Sharing the kinetic energy among the terms of the potential 2 ln r + 2r + r^(3/2)

In the continuum in three dimensions, H = −∇² + V(r) (ħ = 1, mass ½), with V(r) = 2 ln r + 2r + r^(3/2). Bound the lowest level E for ℓ = 0, ℓ = 1 and ℓ = 3 by splitting H into three one-term problems. Errors, in brackets, are relative to the kinetic energy.

Bounds are rounded outwards (lower ones down, upper ones up), and the scaled levels ε are rounded down. Errors come from the printed numbers.

Give each term a share x of T = −∇². The lowest level of a sum is at least the sum of the lowest levels, which by scaling are 2[ε − ½ ln(2/x)] for 2 ln r, 2^(2/3) x^(1/3) ε for 2r and x^(3/7) ε for r^(3/2). Each ε is the level for coefficients of unit size. It depends on λ, where the centrifugal term is (λ² − ¼)/r². Validated node counts bound ε from below. The best shares make ⟨T⟩ equal in the pieces' own ground states. Next, λ²/r² can have its own shares y, so that a piece's kinetic part is proportional to x(−d²/dr² − 1/(4r²)) + yλ²/r², and its own λ is λ√(y/x). The best y make the pieces agree on ⟨1/r²⟩ too. Moments are uncertified, as is a piece's slack, which is its energy in the true state minus its lowest level. Errors are measured from the middle of the true level's interval.

For ℓ = 0, λ = 0.5, and the true level has 4.606111 < E < 4.606112, ⟨T⟩ ≈ 2.52 and ⟨1/r²⟩ ≈ 3.77. With ε = 1.04433, 2.3381 and 2.70809, equal shares give 0.2969 + 2.5734 + 1.6912, or E ≥ 4.561 (1.8%), and ⟨T⟩ ≈ 3.00, 2.57 and 2.17. Shares 0.397, 0.345 and 0.258 give 0.4717 + 2.6031 + 1.5153, or E ≥ 4.590 (0.64%), with ⟨T⟩ ≈ 2.52, 2.52 and 2.52, and ⟨1/r²⟩ ≈ 4.10, 3.63 and 3.48. With both kinds of share:
term | x | y | own λ | ε | level | ⟨1/r²⟩ | share of slack
2 ln r | 0.36 | 0.463 | 0.56703 | 1.09742 | 0.480042 | 3.78 | 61%
2r | 0.36 | 0.318 | 0.46993 | 2.30416 | 2.601957 | 3.78 | 6%
r^(3/2) | 0.28 | 0.219 | 0.44219 | 2.6151 | 1.515500 | 3.78 | 33%
This sums to E ≥ 4.5974 (0.35%), so y removes 46% of the error. The radial function exp(−½(r/b)²) has ⟨H⟩ ≈ 1.5/b² + 0.03649 + 2 ln b + 2.25676b + 1.27846b^(3/2). At b = 0.771 that is 2.5234 − 0.4836 + 1.7400 + 0.8655, so E ≤ 4.646 (1.6%). The radial function exp(−½(r/b)^1.7) has ⟨H⟩ ≈ 1.109878/b² + 0.304293 + 2 ln b + 2.6130973b + 1.606325b^(3/2). At b = 0.664 that is 2.517324 − 0.514653 + 1.735097 + 0.869132, so E ≤ 4.60690 (0.031%).

For ℓ = 1, λ = 1.5, and the true level has 7.8716521 < E < 7.8716522, ⟨T⟩ ≈ 3.42 and ⟨1/r²⟩ ≈ 0.969. With ε = 1.64114, 3.36125 and 4.25082, equal shares give 1.4905 + 3.6995 + 2.6546, or E ≥ 7.844 (0.81%), and ⟨T⟩ ≈ 3.00, 3.70 and 3.41. Shares 0.292, 0.376 and 0.332 give 1.3581 + 3.8511 + 2.6500, or E ≥ 7.859 (0.37%), with ⟨T⟩ ≈ 3.42, 3.41 and 3.42, and ⟨1/r²⟩ ≈ 1.03, 0.957 and 0.934. With both kinds of share:
term | x | y | own λ | ε | level | ⟨1/r²⟩
2 ln r | 0.23 | 0.327 | 1.7886 | 1.76338 | 1.36394 | 0.970
2r | 0.39 | 0.366 | 1.4531 | 3.31692 | 3.84689 | 0.971
r^(3/2) | 0.38 | 0.307 | 1.3482 | 4.02343 | 2.65769 | 0.970
This sums to E ≥ 7.8685 (0.092%), so y removes 75% of the error. The radial function r exp(−½(r/b)^1.7) has ⟨H⟩ ≈ 1.7154006/b² + 1.05797904 + 2 ln b + 3.6224648b + 2.5472947b^(3/2). At b = 0.708 that is 3.4221500 + 0.3673567 + 2.5647051 + 1.5175013, so E ≤ 7.871714 (0.0018%).

For ℓ = 3, λ = 3.5, and the true level has 12.977587 < E < 12.977588, ⟨T⟩ ≈ 5.03 and ⟨1/r²⟩ ≈ 0.329. With ε = 2.28414, 5.05092 and 7.10007, equal shares give 2.7765 + 5.5593 + 4.4339, or E ≥ 12.76 (4.3%), and ⟨T⟩ ≈ 3.00, 5.56 and 5.70. Shares 0.199, 0.387 and 0.414 give 2.26068 + 5.84289 + 4.86542, or E ≥ 12.9689 (0.17%), with ⟨T⟩ ≈ 5.03, 5.03 and 5.04, and ⟨1/r²⟩ ≈ 0.341, 0.329 and 0.324. With both kinds of share:
term | x | y | own λ | ε | level | ⟨1/r²⟩
2 ln r | 0.14 | 0.213 | 4.3171 | 2.46139 | 2.26352 | 0.329
2r | 0.39 | 0.386 | 3.4820 | 5.03705 | 5.84186 | 0.329
r^(3/2) | 0.47 | 0.401 | 3.2329 | 6.73229 | 4.87117 | 0.329
This sums to E ≥ 12.9765 (0.022%), so y removes 87% of the error. The radial function r³ exp(−½(r/b)^1.7) has ⟨H⟩ ≈ 2.8123423/b² + 1.846105 + 2 ln b + 5.211048b + 4.31011b^(3/2). At b = 0.747 that is 5.039959 + 1.262725 + 3.892653 + 2.782718, so E ≤ 12.97806 (0.0094%).